A donor and its image at an impenetrable interface

Let r₁ and r₂ be the distances from z = −2 and z = 2 on the axis. An electron is kept to z > 0, with ψ = 0 on the boundary and H = −½∇² − 0.25/r₁ − 1/r₂ (its own image is neglected), in effective atomic units. Enclose E, the lowest level with L_z = 1, in the 3D continuum.

Bounds are rounded outwards (lower ones down, upper ones up), as are the least and greatest ratios before they are added. Gaps come from the printed numbers.

Removing the wall and merging the charges gives E ≥ −25/128. Dropping the image and moving the wall up to the nucleus instead gives E ≤ −1/18.

With ξ, η = (r₁ ± r₂)/4 and ψ = (x + iy) f(ξ)g(η), 2r₁r₂(H − ε)ψ/ψ = α(ξ) + β(η), where
  αf = (1 − ξ²)f″ − 4ξf′ − (8εξ² + 5ξ)f,
  βg = (η² − 1)g″ + 4ηg′ + (8εη² − 3η)g.
For positive f and g that vanish at the wall, min α + min β ≥ 0 proves E ≥ ε, and max α + max β ≤ 0 proves E ≤ ε, since (H − ε)ψ/ψ then has one sign (Barta). Write ε = −p²/8. Put t = (ξ − 1)/(ξ + 1) in f and η = 1 − t in g, with derivatives in t from now on. The form f = e^(−pξ)(ξ + 1)^σ u(t), with σ = 2.5/p − 2, keeps α bounded. When a quotient's numerator and denominator are expanded in t^j(1 − t)^(n − j), it is a weighted mean of the ratios of their coefficients.

At p = 0.976:
  3721αu = −(3721t − 7442t² + 3721t³)u″ − (7442 − 17790.284t − 4178.5t²)u′ − (4712.180704 + 3262.3125t)u,
  u = 6 + t,
  α = (−35715.084224 − 6495.771704t + 916.1875t²)/[3721(6 + t)],
  with ratios −35715.084224/22326 ≈ −1.600, −77925.940152/48373 ≈ −1.611, −41294.668428/26047 ≈ −1.585.
  βg = −(2t − t²)g″ − (4 − 4t)g′ − (3.952576 − 4.905152t + 0.952576t²)g, and a finite β needs g″(1) = 0,
  g = (1 − t)(37 − 15t + 7t² − t⁴ + t⁵) = 37 − 52t + 22t² − 7t³ − t⁴ + 2t⁵ − t⁶,
  β = (61.754688 − 23.220736t − 12.490624t² + 86.624704t³ − 112.715456t⁴ + 45.142272t⁵ + 5.857728t⁶ − 0.952576t⁷)/(37 − 15t + 7t² − t⁴ + t⁵),
  with ratios 61.754688/37 ≈ 1.669, 409.06208/244 ≈ 1.676, 1145.033408/694 ≈ 1.650, 1837.274624/1105 ≈ 1.663, 1805.87648/1064 ≈ 1.697, 1050.375296/620 ≈ 1.694, 335/203 ≈ 1.650, 50/29 ≈ 1.724.
Since −1.62 + 1.64 > 0, E ≥ −0.11908.

At p = 0.965:
  74498αu = −(74498t − 148996t² + 74498t³)u″ − (148996 − 348550.28t − 88008t²)u′ − (103561.31995 + 69996t)u,
  u = 17 + 3t,
  α = (−2207530.43915 − 454965.11985t + 54036t²)/[74498(17 + 3t)],
  with ratios −2207530.43915/1266466 ≈ −1.7431, −4870025.99815/2756426 ≈ −1.7668, −2608459.559/1489960 ≈ −1.7507.
  βg = −(2t − t²)g″ − (4 − 4t)g′ − (3.931225 − 4.86245t + 0.931225t²)g,
  g = (1 − t)(19 − 7t + 2t² + 2t³ − 2t⁴ + t⁵) = 19 − 26t + 9t² − 4t⁴ + 3t⁵ − t⁶,
  β = (29.306725 + 11.905125t − 77.592875t² + 150.381025t³ − 134.2751t⁴ + 38.481425t⁵ + 6.7249t⁶ − 0.931225t⁷)/(19 − 7t + 2t² + 2t³ − 2t⁴ + t⁵),
  with ratios 29.306725/19 ≈ 1.5425, 217.0522/126 ≈ 1.7226, 609.2791/359 ≈ 1.6972, 966.7289/572 ≈ 1.6901, 955.158125/551 ≈ 1.7335, 556.031625/321 ≈ 1.7322, 171/105 ≈ 1.6286, 24/15 ≈ 1.6000.
Since −1.743 + 1.734 < 0, E ≤ −0.11640.

Polynomials fitted to flatten α and β do better, and are checked exactly. Numerical solutions guide the fits and each ε. The ranges are taken at ε ≈ E, and gaps are relative to the free level's binding 1/8 for charge 1.
degree | range of α | range of β | lower | upper | relative gap | seconds
2 | 1.4e-4 | 3.9 | −0.172 | −0.077 | 0.76 | 0.1
3 | 5.5e-6 | 0.58 | −0.121 | −0.110 | 0.088 | 0.08
4 | 3.6e-7 | 0.25 | −0.1201 | −0.1153 | 0.038 | 0.07
6 | 3.9e-9 | 0.011 | −0.11787 | −0.11766 | 0.0017 | 0.09
8 | 8.2e-11 | 4.9e-4 | −0.1177736 | −0.1177641 | 7.6e-5 | 0.09
11 | 5.0e-13 | 4.1e-6 | −0.117768949 | −0.117768869 | 6.4e-7 | 0.1
α and β approach the separation constants −1.676 and 1.676 (uncertified).

Varying the nucleus's z:
nucleus's z | lower | upper
1.4 | −0.10726 | −0.10725
1.8 | −0.11436 | −0.11435
2 | −0.11777 | −0.11776
2.8 | −0.12918 | −0.12917